Ground state of 14 particles with the Yukawa repulsion exp(−2r)/r on a ring torus

14 identical classical particles lie on the torus (ρ − 1.25)² + z² = 1 (ρ is the distance from the z axis). Each of the 91 pairs adds v = exp(−2r)/r, with r the straight-line distance. Enclose the lowest energy E₀ over all configurations.

Bounds are rounded outwards (lower ones down, upper ones up). Gaps come from the printed bounds.

The tangent in r² at r = 3.3 gives v ≥ 0.0019787 − 0.00014385r² (rounded outwards). All points lie in a ball of squared radius 5.0625, so Σ_pairs r² ≤ 992.25, and E₀ ≥ 0.037. A regular 14-gon at ρ = 2.25 has the distances 1.001, 1.952, 2.806, 3.518, 4.054, 4.387, 4.5. Unrounded, they give v = 0.135, 0.0103, 0.00130, 0.000250, 7.42×10⁻⁵, 3.53×10⁻⁵, 2.74×10⁻⁵, so E₀ ≤ 2.06.

The best of 600 numerical descents (point group Cs), with its particles grouped by place on the meridian, and with distances and energies from the unrounded positions:
particles | ρ | z | azimuths φ (°) | nearest r | Σv within
1 | 0.925 | 0.946 | 32 | 1.676 | 0
2 | 1.503 | 0.968 | 173 251 | 1.649 | 0.012069
2 | 1.98 | 0.683 | 114 310 | 1.668 | 0.000100
3 | 2.22 to 2.25 | −0.05 to 0.23 | 0 64 212 | 1.61 to 1.68 | 0.004022
2 | 2.128 | −0.479 | 157 266 | 1.649 | 0.000280
3 | 1.58 to 1.65 | −0.94 to −0.92 | 32 103 320 | 1.67 to 1.69 | 0.025217
1 | 0.901 | −0.937 | 212 | 1.614 | 0
Pairs between rows add 0.502115. The total, verified and rounded up, gives E₀ ≤ 0.5439.

Let K(x, x′) = Σ_m K_m(s, s′) cos m(φ − φ′), s being the place on the meridian. If each K_m is a positive semidefinite form in a few functions of s, then Σ_ij K, with i = j included, is a sum of squares. Subtracting it and sharing the one-body terms among the pairs gives E₀ ≥ 91 min [v − 2K(x, x′) + W(x) + W(x′)] with W = −K(x, x)/13. With functions adapted to the trial configuration above, a semidefinite program picks K at sampled positions, and the minimum is then bounded rigorously on small cells that cover all positions. Its dual, the relaxed optimum, is a pair distribution that no configuration need have. The table gives its (uncertified) particle count and mean z in zones cut midway between the rows above, omitting zones with under 0.01 and merging neighbours whose means nearly coincide. Gaps are relative to 14a|v′(a)| = 1.29, with a = 1.67 the median nearest distance.
functions for m = 0, 1, … | relaxed optimum | lower bound | gap | seconds
4 2 1 | 0.01 at 0.67, 0.03 at 0.96, 0.15 at 0.59, 13.35 at 0.01, 0.42 at −0.43, 0.03 at −0.94, 0.01 at −0.69 | 0.189 | 28% | 4.1
5 3 2 1 | 0.87 at 0.92, 2.31 at 0.89, 7.74 at −0.01, 0.08 at −0.49, 2.1 at −0.91, 0.9 at −0.93 | 0.377 | 13% | 4.7
7 5 3 3 2 1 | 1.16 at 0.96, 2.04 at 0.97, 1.42 at 0.67, 3.64 at 0.09, 2.03 at −0.42, 3.25 at −0.97, 0.46 at −0.96 | 0.5121 | 2.5% | 5.3
10 7 6 5 4 3 2 2 1 | 0.98 at 0.96, 2.26 at 0.97, 1.51 at 0.61, 3.6 at 0.07, 2.16 at −0.45, 2.58 at −0.96, 0.91 at −0.96 | 0.5308 | 1.0% | 6.5
12 11 9 8 7 6 5 4 3 3 2 1 | 3.12 at 0.98, 1.22 at 0.67, 4 at 0.12, 2.35 at −0.48, 2.16 at −0.96, 1.15 at −0.98 | 0.5358 | 0.63% | 13

Of the best kernel's gap of 0.0081 (with shares from unrounded values), 28% is the trial's Σ_ij K, led by m = 1 (10%), m = 4 (4%), m = 3 (3%) and m = 10 (3%). Passing from sampled positions to whole cells loses 9%, and the rest is pairs above the minimum.

In all, 0.5358 ≤ E₀ ≤ 0.5439, a gap of 0.63% against the tangent's 39%.